Extending a lower bound as orbitals are added: 6 electrons in 6 orbitals of the molecule C=C=C=[SiH2] with its C3–Si bond stretched to 2.95 Å

The molecule C₃H₄Si (SMILES C=C=C=[SiH2], with its heavy atoms numbered from the left), with its C3–Si bond stretched from 1.74 to 2.95 Å. It lies in the yz plane. Bond lengths in Å: C1–C2 1.31; C2–C3 1.26. We keep 6 electrons in 6 localized RHF/6-31G orbitals, and freeze the other 30. Filled in the mean field: 1 = sp(C3), 2 = πx(C1–C2–C3), 3 = px(Si). Empty: 4 = px(C3), 5 = πx*(C1–C2), 6 = pz(Si).

Let a_p and b_p remove an up and a down electron from orbital p, and E_pq = a_p†a_q + b_p†b_q. Then H = Σ h_pq E_pq + ½ Σ (pq|rs) (E_pq E_rs − δ_qr E_ps) is defined by these rounded integrals, with h_pq = h_qp and (pq|rs) = (qp|rs) = (rs|pq). Any others are set to zero. That can drop small repulsion integrals, apart from their mean field, which we add to h. With that and the rounding, this H is only a model of the active space. Energies are in millihartree.
h11 = −2046, h22 = −1664, h33 = −1200, h44 = −1692, h55 = −1225, h66 = −1327, h16 = 128, h23 = −53, h24 = −144, h25 = 166, h34 = −132, h35 = 18, h45 = 75
(11|11) = 596, (11|22) = 258, (11|33) = 213, (11|44) = 493, (11|55) = 212, (11|66) = 296, (22|22) = 431, (22|33) = 128, (22|44) = 331, (22|55) = 440, (22|66) = 145, (33|33) = 319, (33|44) = 188, (33|55) = 121, (33|66) = 309, (44|44) = 538, (44|55) = 279, (44|66) = 238, (55|55) = 506, (55|66) = 129, (66|66) = 386
(12|12) = 7, (13|13) = 7, (14|14) = 69, (16|16) = 48, (23|23) = 4, (24|24) = 59, (25|25) = 124, (34|34) = 23, (35|35) = 9, (36|36) = 21, (45|45) = 18, (46|46) = 8
(11|16) = −101, (11|23) = 24, (11|24) = 89, (11|25) = −51, (11|34) = 58, (11|35) = 3, (11|45) = 18, (22|16) = −38, (22|23) = −6, (22|24) = −48, (22|25) = −35, (22|34) = 40, (22|35) = −33, (22|45) = 29, (33|16) = 27, (33|23) = 6, (33|24) = 19, (33|25) = −13, (33|34) = −34, (33|35) = 27, (33|45) = −3, (44|16) = −92, (44|23) = 24, (44|24) = 80, (44|25) = −72, (44|34) = 69, (44|35) = −8, (44|45) = 26, (55|16) = −27, (55|23) = −18, (55|24) = −70, (55|25) = 26, (55|34) = 33, (55|35) = −44, (55|45) = 15, (66|16) = 26, (66|23) = 9, (66|24) = 32, (66|25) = −20, (66|34) = −20, (66|35) = 25
(12|13) = 5, (12|14) = 20, (12|26) = −2, (12|46) = −6, (13|14) = 17, (13|36) = 6, (13|46) = −6, (14|15) = 3, (14|26) = −6, (14|46) = −22, (16|23) = −5, (16|24) = −21, (16|25) = 11, (16|34) = −25, (16|35) = 6, (16|45) = −6, (23|24) = 13, (23|25) = −16, (23|34) = 3, (23|35) = 3, (23|45) = 3, (24|25) = −6, (24|34) = 13, (24|35) = 9, (24|45) = −8, (25|34) = −7, (25|35) = −12, (25|45) = −40, (26|46) = 2, (34|35) = −9, (34|45) = 4, (36|46) = −4, (36|56) = 3

We have numbered the empty orbitals roughly in order of falling occupation, from a preliminary diagonalization of the whole active space. We begin with orbitals 1 to 4, dropping every term of H that has another, and then bring back the others one at a time. H, E₀, the operators and the sums over orbitals always refer to the orbitals kept so far.

E₀ is the lowest energy of this finite-basis H for 6 electrons with total spin 0. ⟨H⟩ is linear in the moments γ_pq = ⟨E_pq⟩ and Γ(pq|rs) = ⟨E_pq E_rs⟩ − δ_qr γ_ps, the spin-free one- and two-electron reduced density matrices (RDMs). As H is real, we can take the state to be real, with γ_pq = γ_qp and Γ(pq|rs) = Γ(rs|pq) = Γ(qp|sr). Minimizing ⟨H⟩ over all values of the moments that meet a chosen set of necessary conditions is a semidefinite program, and gives a lower bound (the variational 2-RDM method, or bootstrap).

Our operators are the excitations E_pq, the triplet excitations M_pq = √6 b_p†a_q, the singlet pairs S_pq = b_q a_p + b_p a_q, the triplet pairs T_pq = √6 a_q a_p, the hole pairs S† and T†, and c_p = √2 a_p and c†. The square roots only clear fractions. Averaging a state over all directions of its spin leaves γ and Γ unchanged, so we always do so, for trial states too. Then γ and Γ determine the averages of our operators' products. Normal ordering gives
⟨E_pq†E_rs⟩ = δ_pr γ_qs + Γ(qp|rs)
⟨M_pq†M_rs⟩ = 3δ_pr γ_qs − Γ(qp|rs) − 2Γ(qs|rp)
⟨S_pq†S_rs⟩ = Γ(pr|qs) + Γ(ps|qr)
⟨T_pq†T_rs⟩ = Γ(pr|qs) − Γ(ps|qr)
For holes, add 2δ_pq w_rs + 2δ_rs w_pq − δ_ps w_rq − δ_rq w_ps to each Γ(pq|rs), where w = δ − γ.

The N-representability conditions that we impose are:
- Sum rules, two for the number of electrons and one for the total spin: Σ γ_pp = 6, Σ_r Γ(pq|rr) = 5γ_pq and Σ_r Γ(pr|rq) = −γ_pq.
- Box bounds: 0 ≤ γ_pp ≤ 2, 0 ≤ Γ(pp|qq) ≤ 4, and any other γ is within ±1 and Γ within ±2.
- ⟨A†A⟩ ≥ 0 for each single operator A above.
- The square O†O has ⟨O†O⟩ ≥ 0 for every real combination O of the operators in a chosen basis, so that their moment matrix ⟨A†B⟩ is positive semidefinite. It has a block for each type of operator, and the constant 1 counts as type E. Complete blocks give the P (S, T), Q (S†, T†) and G (E, M) conditions. With only two holes, as at the start, Q alone would already be exact.

This H is small enough to diagonalize, so we do that first. To make a trial state, we take the main kets of the exact lowest state, and optimize and round their amplitudes. This trial state, which we don't normalize, gives an upper bound. In its kets, pq creates the singlet pair a_p†b_q† + a_q†b_p†, and pp creates a_p†b_p†.
ψ = 200|11 22 33⟩ − 19|22 33 44⟩ − 12|11 33 44⟩ − 5|11 22 44⟩ + 4|11 23 44⟩ + 2|11 24 33⟩
Its energy is U ≈ −6124.953, and its correlation energy, counted from its first ket, is 11.0. The orbitals hold 1.98, 1.99, 2.00 and 0.03 electrons. By the gap we mean U minus the lower bound, and by a gain or loss a rise or fall of the lower bound. We also solve with complete blocks beforehand, and use that bound and E₀ to judge our progress and decide when to stop.

We start with the operators that act only within orbitals {1, 4} or {2, 3}:
Complete blocks: c, c†
Block E: 1, E11, E14, E22, E23, E32, E33, E41, E44
Block M: M11, M14, M22, M23, M32, M33, M41, M44
Block S: all but S12, S13, S24 and S34
Block S†: all but S12†, S13†, S24† and S34†
Block T: T14, T23
Block T†: T14†, T23†
The bound is then −7717.

At each step we look for single operators or small groups that would rule out the current minimizer, and shortlist them, mainly by cheap estimates that use ψ. We try each candidate by solving again, and keep the one that raises the bound most per operator. Those that we show or work through are picked afterwards: the winner, and a sample that favours large gains and violations. Choices are made before rounding, and ties or very near ties are broken arbitrarily. Gains, losses and computed bounds follow from the rounded gaps, so a very small gain or loss shows as zero. Moments, matrix entries, weights and other diagnostics are each rounded from unrounded values, so they can disagree in the last digits, or show as zero when small. Numbers are computed in floating point unless they are called proved. Proved bounds are rounded outwards, and the windows between them come from the printed numbers, as do percentages. By the minimizer we mean the optimal moments, taken near their analytic centre if they aren't unique.

The dual solution is a certificate: it writes ⟨H⟩ as the bound plus nonnegative terms, such as weighted squares. A term's slack is its value in ψ, so the slacks add up to the gap and show where the bound, or ψ, falls short. In a tight certificate, an operator's square can therefore have a large weight only if the operator nearly annihilates ψ. A certificate's split into squares isn't unique, so squares that we quote in different places can come from different splits.

Step 1. The gap is 1592. We try 27 candidates, and show 12.
(a) The minimizer has Γ(33|34) = 2 (0.00 in ψ; coefficient −68 in ⟨H⟩, counting every term with this moment), γ33 = 1.93, γ34 = −0.36, γ44 = 0.09, Γ(33|33) = 1.87, Γ(33|44) = 0.11 and Γ(34|43) = 0.04. For O = M33 + M34,
⟨O†O⟩ = [3γ33 − 3Γ(33|33)] + [3γ44 − 2Γ(33|44) − Γ(34|43)] + 2[3γ34 − 3Γ(33|34)] = 0.18 + 0.01 − 14.16 = −13.97, against less than 0.1 in ψ.
Adding M34 would constrain Γ(33|34), Γ(11|34), Γ(34|44), Γ(24|33) and 3 more, whose box-bound terms have slack 364 + 72 + 48 + 44 + 62 = 590. It gains 654.
(b) The minimizer has Γ(12|41) = −2 (−0.02 in ψ; coefficient 40 in ⟨H⟩), Γ(11|24) = −2 (0.04 in ψ; coefficient 178 in ⟨H⟩), γ11 = 1.98, Γ(11|11) = 1.98, Γ(22|44) = 0.17 and Γ(24|42) = −0.08. For O = M11 − M24,
⟨O†O⟩ = [3γ11 − 3Γ(11|11)] + [3γ44 − 2Γ(22|44) − Γ(24|42)] + 2[Γ(11|24) + 2Γ(12|41)] = 0.00 + 0.01 − 12.00 = −11.99, against less than 0.1 in ψ.
Adding M24 would constrain Γ(22|24), Γ(11|24), Γ(24|44), Γ(23|24) and 4 more, whose box-bound terms have slack 355 + 239 + 153 + 52 + 128 = 927. It gains 687.
Gains from other candidates: E13 → 77; E24 → 849; E31 → 79; E34 → 566; M12 → 311; M13 → 100; M31 → 107; S12 → 121; S34 → 563; S34† → 688.
We keep E24, which moves an electron from px(C3) to πx(C1–C2–C3). Since E24 puts an electron into the nearly full πx(C1–C2–C3), it nearly annihilates ψ, and its square averages to only 0.0083 there. The new certificate has E24 in the square of E24 − 0.53 E22 + 0.44 E11 + 0.27 E44 + …, with weight 160, and its cross terms with E24 supply 140 of the coefficient 178 of Γ(11|24) in ⟨H⟩.

In tables, O combines the new operators, and perhaps some already in the basis, so that its square has a negative average at the minimizer.

Steps 2 to 5, showing only what we keep:
step | gap | add | O | ⟨O†O⟩ | in ψ | gain
2 | 743 | M34 | M33 + M34 | −14 | <0.1 | 588
3 | 155.0 | S24† | S11† + S24† | −7.9 | 0.04 | 85.7
4 | 69.3 | S34† | S11† + S34† | −8.0 | 0.04 | 68.3
5 | 0.988 | M24 | M11 − 0.8 M24 | −0.071 | 0.015 | 0.761

With 5 operators added, the gap is 0.227. We stop here, and accept this gap against the 0.020 that complete blocks would leave. We try removing each operator in turn, and drop 26 that add little. We keep these, with a gap of 0.228:
Block E: 1, E11, E22, E23, E24, E44
Block M: M22, M23, M24, M32, M33, M34, M44
Block S†: all but S12†, S13† and S14†

The sum-of-squares certificate for the conditions that we chose, rounded to rational numbers and verified in exact arithmetic, proves E₀ ≥ −6125.182.

With the trial state, we have proved −6125.182 ≤ E₀ ≤ −6124.953, a window of 0.229, or 2.1% of ψ's correlation energy. Our earlier diagonalization gave E₀ ≈ −6124.973, so the lower bound is off by 0.209 and the upper by 0.020.

Now bring back orbital 5, πx*(C1–C2). That can lower E₀, so the last lower bound need not hold.

As before, we first diagonalize H, solve with complete blocks, and make a trial state:
ψ = 200|11 22 33⟩ − 36|11 33 55⟩ − 20|22 33 44⟩ − 12|11 33 44⟩ + 10|11 33 45⟩ + 9|11 22 34⟩ − 9|11 22 44⟩ − 8|11 22 35⟩ + 7|11 22 45⟩ − 7|11 23 55⟩ + 6|11 25 33⟩ − 5|11 22 55⟩ − 5|11 24 35⟩ + 4|11 23 44⟩ + 3|22 33 45⟩ + 3|33 44 55⟩ + 2|11 35 44⟩ + 2|11 44 55⟩
Its energy is U ≈ −6151.788, and its correlation energy, counted from its first ket, is 38. The orbitals hold 1.98, 1.92, 1.98, 0.05 and 0.08 electrons, each rounded separately.

With the basis that we have, the bound is −9223.

No operator in the basis acts on the new orbital yet. So for as long as box bounds account for over 30% of the gap, we try whole classes of operators that do, and keep the class that gains most per operator if it closes at least a fifth of the gap. The gap is 3071.
Slack in each block or other part of the certificate, leaving out any that rounds to zero: box bounds 2969, single operators 22, E 32, M 5, S† 43.
The off-diagonal moments that lower the minimizer's energy most, relative to ψ, are Γ(25|44) = 2 (0.00 in ψ; coefficient −144 in ⟨H⟩), Γ(11|34) = −2 (0.16 in ψ; coefficient 116 in ⟨H⟩), Γ(24|55) = 1.55 (0.01 in ψ; coefficient −140 in ⟨H⟩) and Γ(25|25) = −2 (−0.34 in ψ; coefficient 124 in ⟨H⟩).
add | gain
E15, E25, E35, E45 | 1086
E15, E25, E35, E45, E51, E52, E53, E54, E55 | 2666
E51, E52, E53, E54 | 884
M15, M25, M35, M45 | 1319
M15, M25, M35, M45, M51, M52, M53, M54, M55 | 2713
M51, M52, M53, M54 | 1106
S15, S25, S35, S45, S55 | 930
S15†, S25†, S35†, S45†, S55† | 2049
T15, T25, T35, T45 | 38
T15†, T25†, T35†, T45† | 45
We keep S15†, S25†, S35†, S45† and S55†.

The gap is 1022.
Slack by part: box bounds 845, single operators 9, E 24, M 6, S† 138.
Off the diagonal, the energy is lowered most by Γ(25|44) = 2 (0.00 in ψ; coefficient −144 in ⟨H⟩), Γ(11|34) = −1.61 (0.16 in ψ; coefficient 116 in ⟨H⟩), γ45 = −1 (−0.03 in ψ; coefficient 150 in ⟨H⟩) and Γ(22|35) = 2 (−0.14 in ψ; coefficient −66 in ⟨H⟩).
add | gain
E15, E25, E35, E45 | 545
E15, E25, E35, E45, E51, E52, E53, E54, E55 | 887
E51, E52, E53, E54 | 480
M15, M25, M35, M45 | 255
M15, M25, M35, M45, M51, M52, M53, M54, M55 | 829
M51, M52, M53, M54 | 356
S15, S25, S35, S45, S55 | 140
T15, T25, T35, T45 | 22
T15†, T25†, T35†, T45† | 6
We keep E15, E25, E35 and E45.

Step 1. The gap is 477. We try 35 candidates, and show 12.
Terms with most slack, taking at most one from each block: the square of S25† − 0.99 S45† + 0.49 S44† + 0.34 S35† + … with weight 58 has 159; the square of E45 − 0.8 E11 − 0.74 E24 + 2.44 + … with weight 61 has 77; 30(2 + Γ(24|35)) has 58.
(a) The minimizer has γ45 = −0.72 (−0.03 in ψ; coefficient 150 in ⟨H⟩) and Γ(34|53) = −0.80 (0.03 in ψ; coefficient −18 in ⟨H⟩). For A = T34† and B = T35†,
⟨A†A⟩ = 6 − 3γ33 − 3γ44 + Γ(33|44) − Γ(34|43) = 0
⟨A†B⟩ = −3γ45 + Γ(33|45) − Γ(34|53) = 2.86, ⟨B†B⟩ = 6 − 3γ33 − 3γ55 + Γ(33|55) − Γ(35|53) = 0.84
So O = A − 0.9B has ⟨O†O⟩ = −4.5, against 0.02 in ψ.
Adding T34† and T35† gains 45.
(b) The minimizer has Γ(25|43) = 2 (−0.01 in ψ; coefficient −14 in ⟨H⟩), Γ(34|53) = −0.80 (0.03 in ψ; coefficient −18 in ⟨H⟩), γ45 = −0.72 (−0.03 in ψ; coefficient 150 in ⟨H⟩), γ44 = 0.48, γ55 = 0.57, Γ(25|52) = 0.09, Γ(25|53) = 0.06, Γ(34|43) = 0.00 and Γ(35|53) = −0.30. For O = E34 − 0.8 E25 + 0.7 E35,
⟨O†O⟩ = [γ44 + Γ(34|43)] + 0.64[γ55 + Γ(25|52)] + 0.49[γ55 + Γ(35|53)] − 1.6Γ(25|43) + 1.4[γ45 + Γ(34|53)] − 1.12Γ(25|53) = 0.48 + 0.42 + 0.13 − 3.20 − 2.13 − 0.07 = −4.37, against 0.09 in ψ.
Adding E34 gains 127.
(c) The minimizer has Γ(45|55) = −1.06 (−0.02 in ψ; coefficient 30 in ⟨H⟩), Γ(24|55) = 0.78 (0.01 in ψ; coefficient −140 in ⟨H⟩), Γ(24|42) = −0.35, Γ(24|54) = 0.21, Γ(45|54) = 0.21 and Γ(55|55) = 0. For O = E55 − 0.9 E24 + 0.7 E45,
⟨O†O⟩ = [γ55 + Γ(55|55)] + 0.81[γ44 + Γ(24|42)] + 0.49[γ55 + Γ(45|54)] − 1.8Γ(24|55) + 1.4Γ(45|55) − 1.26Γ(24|54) = 0.57 + 0.11 + 0.38 − 1.40 − 1.48 − 0.26 = −2.08, against 0.17 in ψ.
Adding E55 gains 114.
Gains from other candidates: E33 → 114; E43 → 102; E52 → 27; M45 → 108; M52 → 25; M53 → 13; M54 → 76; M55 → 41; S14† → 16.
We keep E34, which moves an electron from px(C3) to px(Si). Since E34 puts an electron into the nearly full px(Si), it nearly annihilates ψ, and its square averages to only 0.016 there. The new certificate has E34 in the square of E11 + 0.85 E44 + 0.61 E34 − 2.73 + …, with weight 36, and its cross terms with E34 supply −121 of the coefficient −264 of γ34 in ⟨H⟩.

Step 2. The gap is 350. We try 29 candidates, and show 10.
Terms with most slack: the square of S25† − 0.72 S45† + 0.45 S44† + 0.26 S24† + … with weight 79 has 134; the square of E11 − 0.93 E45 + 0.75 E24 − 2.95 + … with weight 61 has 71; 22(2 + Γ(24|35)) has 41.
Off the diagonal, the energy is lowered most by γ25 = −0.37 (0.05 in ψ; coefficient 332 in ⟨H⟩), Γ(24|55) = 0.67 (0.01 in ψ; coefficient −140 in ⟨H⟩), γ45 = −0.63 (−0.03 in ψ; coefficient 150 in ⟨H⟩) and Γ(11|34) = −0.35 (0.16 in ψ; coefficient 116 in ⟨H⟩).
add | O | ⟨O†O⟩ | in ψ | gain
E12 | E12 − E15 | −1.8 | 0.02 | 3
E33 | E24 + 0.9 E33 − 0.8 E11 + 0.7 E44 | −0.75 | 0.17 | 70
E42 | E35 + 0.8 E42 | −2.1 | 1.1 | 69
E52 | E34 − 0.8 E52 | −1.8 | 1.2 | 73
E53 | E24 + 0.7 E53 | −1.9 | 0.82 | 58
E55 | E24 − E55 + 0.7 E44 | −1.4 | 0.17 | 70
M45 | M45 + 0.8 M44 | −3.0 | 0.13 | 44
M54 | M54 + 0.5 M44 − 0.4 M24 | −0.53 | 0.15 | 4
T23, T45 | T45 + 0.7 T23 | −3.3 | 2.6 | 41
T23†, T45† | T23† + 0.7 T45† | −3.4 | 2.6 | 41
We keep E52, which moves an electron from πx(C1–C2–C3) to πx*(C1–C2).

Step 3. The gap is 277.4. We try 30 candidates, and show 8.
Slack by part: box bounds 6, single operators 8, E 78, M 3, S† 182.
add | O | ⟨O†O⟩ | in ψ | gain
E12 | E15 − 0.9 E12 | −0.57 | 0.017 | 0.6
E33 | E24 + 0.9 E33 − 0.8 E11 + 0.7 E44 | −1.0 | 0.17 | 74.4
E54, E55 | E54 + E55 | −1.1 | 0.09 | 180.3
E55 | E24 − E55 + 0.7 E44 | −1.5 | 0.17 | 74.4
M11, M45, M54 | M11 − 0.9 M54 − 0.8 M45 | −5.0 | 0.14 | 94.1
M45 | M45 + 0.8 M44 | −2.9 | 0.13 | 59.1
M54 | M54 + 0.4 M44 | −0.27 | 0.14 | 3.0
T24, T25 | T25 + 0.8 T24 | −1.7 | 0.04 | 44.3
We keep E54 and E55. The sum E22 + E55 counts the electrons in πx(C1–C2–C3) and πx*(C1–C2) together, and that number fluctuates much less than its parts: its variance is 0.029 in ψ, against 0.14 for E55 alone. The new certificate has E55 in the square of E55 − 0.76 E24 − 0.53 E44 + 0.49 E22 + 0.33 E54 + …, with weight 135, and its cross terms with E55 supply 90 of the coefficient 150 of γ45 in ⟨H⟩.

Steps 4 to 13, showing only what we keep:
step | gap | add | O | ⟨O†O⟩ | in ψ | gain
4 | 97.1 | E14 | E14 + E15 | −2.3 | 0.01 | 47.8
5 | 49.3 | E42 | E34 + 0.9 E35 + 0.7 E24 + 0.7 E42 | −0.58 | 0.68 | 22.9
6 | 26.35 | M11 | M11 − 0.9 M34 | −1.5 | 0.02 | 6.28
7 | 20.07 | M25 | M11 + 0.5 M25 | −0.15 | 0.052 | 2.70
8 | 17.37 | E41 | E14 + 0.5 E15 + 0.1 E41 | −0.036 | 0.0008 | 2.05
9 | 15.32 | M52 | M11 + 0.9 M25 − 0.2 M52 | −0.061 | 0.030 | 0.93
10 | 14.39 | M54 | M54 + 0.8 M34 − 0.8 M44 | −0.092 | 0.072 | 1.13
11 | 13.26 | M45 | M54 − 0.9 M45 − 0.8 M44 + 0.7 M32 | −0.15 | 0.24 | 1.07
12 | 12.19 | M35 | M35 + 0.9 M34 | −0.094 | 0.0046 | 0.85
13 | 11.34 | E32 | E32 + 0.5 E44 + 0.4 E45 − 0.4 E55 | −0.013 | 0.023 | 0.56

With 23 operators added, the gap is 10.78. We stop here to keep the program small. We try removing each operator in turn, and drop M23 and S15†, which add little. The gap is then 10.85.

The sum-of-squares certificate for the conditions that we chose, rounded to rational numbers and verified in exact arithmetic, proves E₀ ≥ −6162.65.

With the trial state, we have proved −6162.65 ≤ E₀ ≤ −6151.78, a window of 10.87, or 29% of ψ's correlation energy. Our earlier diagonalization gave E₀ ≈ −6152.19, so the lower bound is off by 10.46 and the upper by 0.41.

Now bring back orbital 6, pz(Si).

As before, we first diagonalize H, solve with complete blocks, and make a trial state:
ψ = 50|11 22 33⟩ + 23|11 22 34⟩ − 16|11 22 35⟩ + 16|16 22 34⟩ − 8|11 22 44⟩ − 8|11 33 55⟩ + 8|16 22 33⟩ − 8|16 22 35⟩ + 6|11 22 45⟩ + 6|14 22 36⟩ − 5|11 23 55⟩ − 5|11 24 35⟩ − 4|11 22 55⟩ − 4|11 34 55⟩ − 3|15 22 36⟩ − 3|16 22 44⟩ − 3|16 24 35⟩ − 3|16 34 55⟩ − 3|22 33 44⟩ − 3|22 33 66⟩ − 3|22 34 66⟩ − 2|11 33 44⟩ + 2|16 22 45⟩ − 2|16 23 55⟩ + 2|22 35 66⟩ + |11 44 55⟩ − |14 36 55⟩ + |15 26 34⟩ − |16 22 55⟩ + |16 24 33⟩
Its energy is U ≈ −6186.471, and its correlation energy, counted from its first ket, is 72. The orbitals hold 1.77, 1.91, 1.44, 0.41, 0.24 and 0.23 electrons.

With the basis that we have, the bound is −8471.

The gap is 2285.
Terms with most slack: 106(2 + Γ(16|33)) has 269; 132(2 − Γ(16|44)) has 234; 146(2 − Γ(11|16)) has 224.
Off the diagonal, the energy is lowered most by Γ(16|44) = 2 (0.23 in ψ; coefficient −184 in ⟨H⟩), Γ(11|16) = 2 (0.47 in ψ; coefficient −202 in ⟨H⟩), Γ(11|34) = −1.19 (0.66 in ψ; coefficient 116 in ⟨H⟩) and Γ(22|34) = −1.07 (0.68 in ψ; coefficient 80 in ⟨H⟩).
add | gain
E16, E26, E36, E46, E56 | 1619
E16, E26, E36, E46, E56, E61, E62, E63, E64, E65, E66 | 1977
E61, E62, E63, E64, E65 | 1221
M16, M26, M36, M46, M56 | 411
M16, M26, M36, M46, M56, M61, M62, M63, M64, M65, M66 | 871
M61, M62, M63, M64, M65 | 392
S16, S26, S36, S46, S56, S66 | 197
S16†, S26†, S36†, S46†, S56†, S66† | 770
T16, T26, T36, T46, T56 | 3
T16†, T26†, T36†, T46†, T56† | 4
We keep E16, E26, E36, E46 and E56.

The gap is 666.
Slack by part: box bounds 450, single operators 10, E 142, M 28, S† 36.
Terms with most slack: 48(2 + Γ(16|16)) has 90; 50(2 − Γ(16|34)) has 81.
Off the diagonal, the energy is lowered most by γ16 = −0.34 (0.42 in ψ; coefficient 256 in ⟨H⟩), Γ(11|34) = −0.78 (0.66 in ψ; coefficient 116 in ⟨H⟩), Γ(16|33) = −2 (0.54 in ψ; coefficient 54 in ⟨H⟩) and Γ(22|34) = −0.59 (0.68 in ψ; coefficient 80 in ⟨H⟩).
add | gain
E61, E62, E63, E64, E65 | 335
E61, E62, E63, E64, E65, E66 | 358
M16, M26, M36, M46, M56 | 99
M16, M26, M36, M46, M56, M61, M62, M63, M64, M65, M66 | 266
M61, M62, M63, M64, M65 | 51
S16, S26, S36, S46, S56, S66 | 6
S16†, S26†, S36†, S46†, S56†, S66† | 290
T16, T26, T36, T46, T56 | 1
T16†, T26†, T36†, T46†, T56† | 16
We keep E61, E62, E63, E64 and E65.

We try the classes once more, but the one that gains most per operator would close less than a fifth of the gap, so we leave it out.

Steps 1 to 3, showing only what we keep:
step | gap | add | O | ⟨O†O⟩ | in ψ | gain
1 | 331 | E13 | E13 + 0.8 E36 + 0.7 E63 | −5.6 | 0.35 | 96
2 | 235.4 | E43 | E16 − 0.7 E43 − 0.5 E11 | −1.2 | 1.1 | 64.7
3 | 170.7 | E21 | E21 − 0.9 E46 | −3.1 | 0.31 | 62.9

Step 4. The gap is 107.8. We try 23 candidates, and show 10.
(a) The minimizer has Γ(24|33) = 1.01 (0.10 in ψ; coefficient 38 in ⟨H⟩), γ22 = 1.78, γ33 = 1.12, γ44 = 0.51, Γ(24|24) = −0.16, Γ(24|42) = −0.26 and Γ(33|33) = 0.41. For O = E24 − 0.7 E33 + 0.4 E42,
⟨O†O⟩ = [γ44 + Γ(24|42)] + 0.49[γ33 + Γ(33|33)] + 0.16[γ22 + Γ(24|42)] − 1.96Γ(24|33) + 0.8Γ(24|24) = 0.25 + 0.75 + 0.24 − 1.98 − 0.13 = −0.87, against 1.3 in ψ.
Adding E33 gains 31.4.
(b) The minimizer has Γ(25|66) = 0.63 (0.01 in ψ; coefficient −40 in ⟨H⟩), γ55 = 0.53, γ66 = 0.38, Γ(25|25) = −0.25, Γ(25|52) = −0.40 and Γ(66|66) = 0. For O = E25 − 0.9 E66 + 0.4 E52,
⟨O†O⟩ = [γ55 + Γ(25|52)] + 0.81[γ66 + Γ(66|66)] + 0.16[γ22 + Γ(25|52)] − 2.52Γ(25|66) + 0.8Γ(25|25) = 0.13 + 0.31 + 0.22 − 1.59 − 0.20 = −1.13, against 0.32 in ψ.
Adding E66 gains 31.4.
Gains from other candidates: E12 → 1.2; E51 → 3.3; M23 → 0.5; M23 and M43 → 8.1; M26, M46 and M56 → 7.6; M66 → 2.0; S66† → 5.7; T23†, T34† and T35† → 5.9.
We keep E33, which counts the electrons in px(Si).

Step 5. The gap is 76.4. We try 20 candidates, and show 10.
Slack by part: single operators 2, E 60, M 8, S† 6.
Terms with most slack: the square of E44 + 0.8 E11 + 0.66 E22 − 3.26 + … with weight 219 has 18; the square of M22 − 0.71 M11 − 0.69 M25 + 0.66 M44 + … with weight 7.8 has 5.
Off the diagonal, the energy is lowered most by Γ(11|34) = 0.16 (0.66 in ψ; coefficient 116 in ⟨H⟩), Γ(22|35) = 0.18 (−0.45 in ψ; coefficient −66 in ⟨H⟩) and Γ(22|34) = 0.23 (0.68 in ψ; coefficient 80 in ⟨H⟩).
add | O | ⟨O†O⟩ | in ψ | gain
E31 | E21 + 0.4 E31 + 0.2 E41 | −0.079 | 0.11 | 2.2
E53 | E16 + 0.9 E24 + 0.5 E53 − 0.3 E11 | −0.28 | 0.36 | 13.8
M16 | M16 − 0.8 M24 + 0.6 M11 | −0.50 | 0.18 | 1.7
M16, M42, M61 | M16 − 0.5 M24 − 0.3 M61 + 0.2 M42 | −0.84 | 0.45 | 4.8
M16, M61 | M16 − 0.5 M24 − 0.3 M61 | −0.71 | 0.29 | 4.1
M55 | M55 − 0.7 M45 − 0.5 M25 + 0.5 M54 + 0.4 M33 | −0.23 | 0.20 | 1.4
S11, S33, S66 | S66 + 0.6 S33 + 0.2 S11 | −1.4 | 0.73 | 4.6
S33, S34, S66 | S66 + 0.7 S33 − 0.3 S34 | −1.6 | 0.60 | 3.6
S33, S66 | S66 + 0.7 S33 | −1.3 | 0.95 | 2.9
S66† | S33† + 0.9 S11† + 0.7 S66† | −1.5 | 1.4 | 10.6
We keep E53, which moves an electron from px(Si) to πx*(C1–C2).

Step 6. The gap is 62.6. We try 18 candidates, and show 8.
(a) The minimizer has Γ(16|16) = −0.50 (−0.12 in ψ; coefficient 48 in ⟨H⟩), Γ(11|66) = 0.42 (0.22 in ψ), γ11 = 1.81, γ66 = 0.31 and Γ(16|61) = 0.07. For O = M16 − 0.3 M61,
⟨O†O⟩ = [3γ66 − 2Γ(11|66) − Γ(16|61)] + 0.09[3γ11 − 2Γ(11|66) − Γ(16|61)] + 1.8Γ(16|16) = 0.02 + 0.41 − 0.90 = −0.47, against 0.29 in ψ.
Adding M16 and M61 gains 4.1, and separately they gain 1.4 and 0.2.
(b) The minimizer has Γ(36|36) = −0.62 (0.00 in ψ; coefficient 21 in ⟨H⟩), γ33 = 1.36, Γ(11|11) = 1.64, Γ(13|13) = 0.00, Γ(33|33) = 0.84 and Γ(66|66) = 0. For O = S11† + S33† + 0.7 S66†,
⟨O†O⟩ = [4 − 4γ11 + 2Γ(11|11)] + [4 − 4γ33 + 2Γ(33|33)] + 0.49[4 − 4γ66 + 2Γ(66|66)] + 4Γ(13|13) + 2.8Γ(16|16) + 2.8Γ(36|36) = 0.04 + 0.24 + 1.35 + 0.00 − 1.40 − 1.74 = −1.51, against 1.4 in ψ.
Adding S66† gains 11.4.
(c) The minimizer has Γ(12|62) = 0.13 (0.00 in ψ; coefficient −4 in ⟨H⟩) and Γ(12|31) = −0.19 (−0.03 in ψ; coefficient 10 in ⟨H⟩). For A = E12, B = E26 and C = E13,
⟨A†A⟩ = γ22 + Γ(12|21) = 0.12
⟨A†B⟩ = Γ(12|62) = 0.13, ⟨B†B⟩ = γ66 + Γ(26|62) = 0.04
⟨A†C⟩ = γ23 + Γ(12|31) = −0.14, ⟨B†C⟩ = Γ(13|62) = 0.04, ⟨C†C⟩ = γ33 + Γ(13|31) = 0.16
So O = A − B + 0.7C has ⟨O†O⟩ = −0.27, against 0.37 in ψ.
Adding E12 gains 1.7.
Gains from other candidates: M16 → 1.4; M61 → 0.2; M66 → 1.3; S11, S33 and S66 → 5.7; S11 and S66 → 2.7.
We keep S66†, which puts a singlet pair into pz(Si). The new certificate has S66† in the square of S11† + 0.39 S33† + 0.2 S66† + 0.17 S44† + …, with weight 33, and its cross terms with S66† supply 27 of the coefficient 48 of Γ(16|16) in ⟨H⟩.

Step 7. The gap is 51.2. We try 18 candidates, and show 9.
Terms with most slack: the square of E44 + 0.75 E11 + 0.6 E22 − 3.09 + … with weight 216 has 10; the square of M22 − 0.83 M25 + 0.79 M44 + 0.73 M45 + … with weight 9.3 has 5.
Off the diagonal, the energy is lowered most by Γ(11|34) = 0.39 (0.66 in ψ; coefficient 116 in ⟨H⟩), γ16 = 0.33 (0.42 in ψ; coefficient 256 in ⟨H⟩), Γ(22|34) = 0.45 (0.68 in ψ; coefficient 80 in ⟨H⟩) and Γ(25|25) = −0.37 (−0.26 in ψ; coefficient 124 in ⟨H⟩).
add | O | ⟨O†O⟩ | in ψ | gain
E12 | E12 + 0.9 E13 + 0.3 E62 + 0.3 E63 | −0.21 | 0.25 | 1.3
M16 | M16 − 0.9 M34 − 0.6 M33 | −0.47 | 0.25 | 1.0
M23 | M11 − 0.9 M23 − 0.9 M24 + 0.3 M54 − 0.2 M32 | −0.20 | 0.85 | 0.5
M55 | M55 − 0.5 M45 + 0.5 M54 + 0.4 M33 | −0.21 | 0.12 | 1.8
M66 | M11 − 0.9 M34 + 0.8 M66 + 0.5 M25 + 0.3 M44 | −0.15 | 0.28 | 1.8
S24, S25 | S25 + 0.7 S24 | −0.032 | 0.023 | 0.7
S44, S66 | S44 − 0.9 S66 | −0.59 | 0.075 | 0.6
S12†, S14† | S12† + S14† | −0.15 | 0.048 | 0.5
S16† | S22† − 0.8 S16† + 0.2 S44† + 0.2 S55† − 0.2 S66† | −0.13 | 0.16 | 0.4
We keep M55, which flips the spin in πx*(C1–C2). The operator M55 + 0.7 M54 takes an electron from the combination of orbitals φ5 + 0.7φ4 (where φ_p is orbital p), which holds only 0.07 electrons. So its square averages to only 0.13 in ψ, against 0.50 for M55 alone. The new certificate has M55 in the square of M55 + 0.61 M54 + 0.3 M33 + 0.28 M22 + …, with weight 16, and its cross terms with M55 supply 57 of the coefficient 150 of γ45 in ⟨H⟩.

With 17 operators added, the gap is 49.4. We stop here, and accept this gap against the 29.01 that complete blocks would leave. We try removing each operator in turn, and drop E15 and E56, which add little. The gap is then 49.9.

The sum-of-squares certificate for the conditions that we chose, rounded to rational numbers and verified in exact arithmetic, proves E₀ ≥ −6236.5. These are some of its main squares:
weight | operator | slack
370 | E55 + 0.81 E22 + 0.44 E44 − 2.48 + … | 6
179 | E44 + 0.78 E11 − 0.45 E16 − 2.23 + … | 8
126 | E25 + 0.49 E24 − 0.24 E45 + 0.22 E52 + … | 3
27 | M25 − 0.48 M44 + 0.32 M54 − 0.31 M22 + … | 2
17 | M55 + 0.58 M54 + 0.38 M22 − 0.3 M11 + … | 3
To see why E25 and E52 go together, note that E25|11 33 55⟩ = E52|11 22 33⟩. These kets have amplitudes −8 and 50 in ψ, so they cancel in E25 + 0.16 E52. Its square averages to 0.029 in ψ, against 0.066 for E25 alone.

With the trial state, we have proved −6236.5 ≤ E₀ ≤ −6186.4, a window of 50.1, or 70% of ψ's correlation energy. Our earlier diagonalization gave E₀ ≈ −6193.5, so the lower bound is off by 43.0 and the upper by 7.1.

Here is a summary, with the gaps that complete blocks would leave, alone and with the T1 and T2 conditions (⟨O†O + OO†⟩ ≥ 0 for every cubic O):
orbitals | operators kept | gap | with P, Q and G | with T1 and T2 too
4 | 20 | 0.228 | 0.020 | 0.020
5 | 41 | 10.85 | 3.18 | 0.409
6 | 56 | 49.9 | 29.01 | 8.20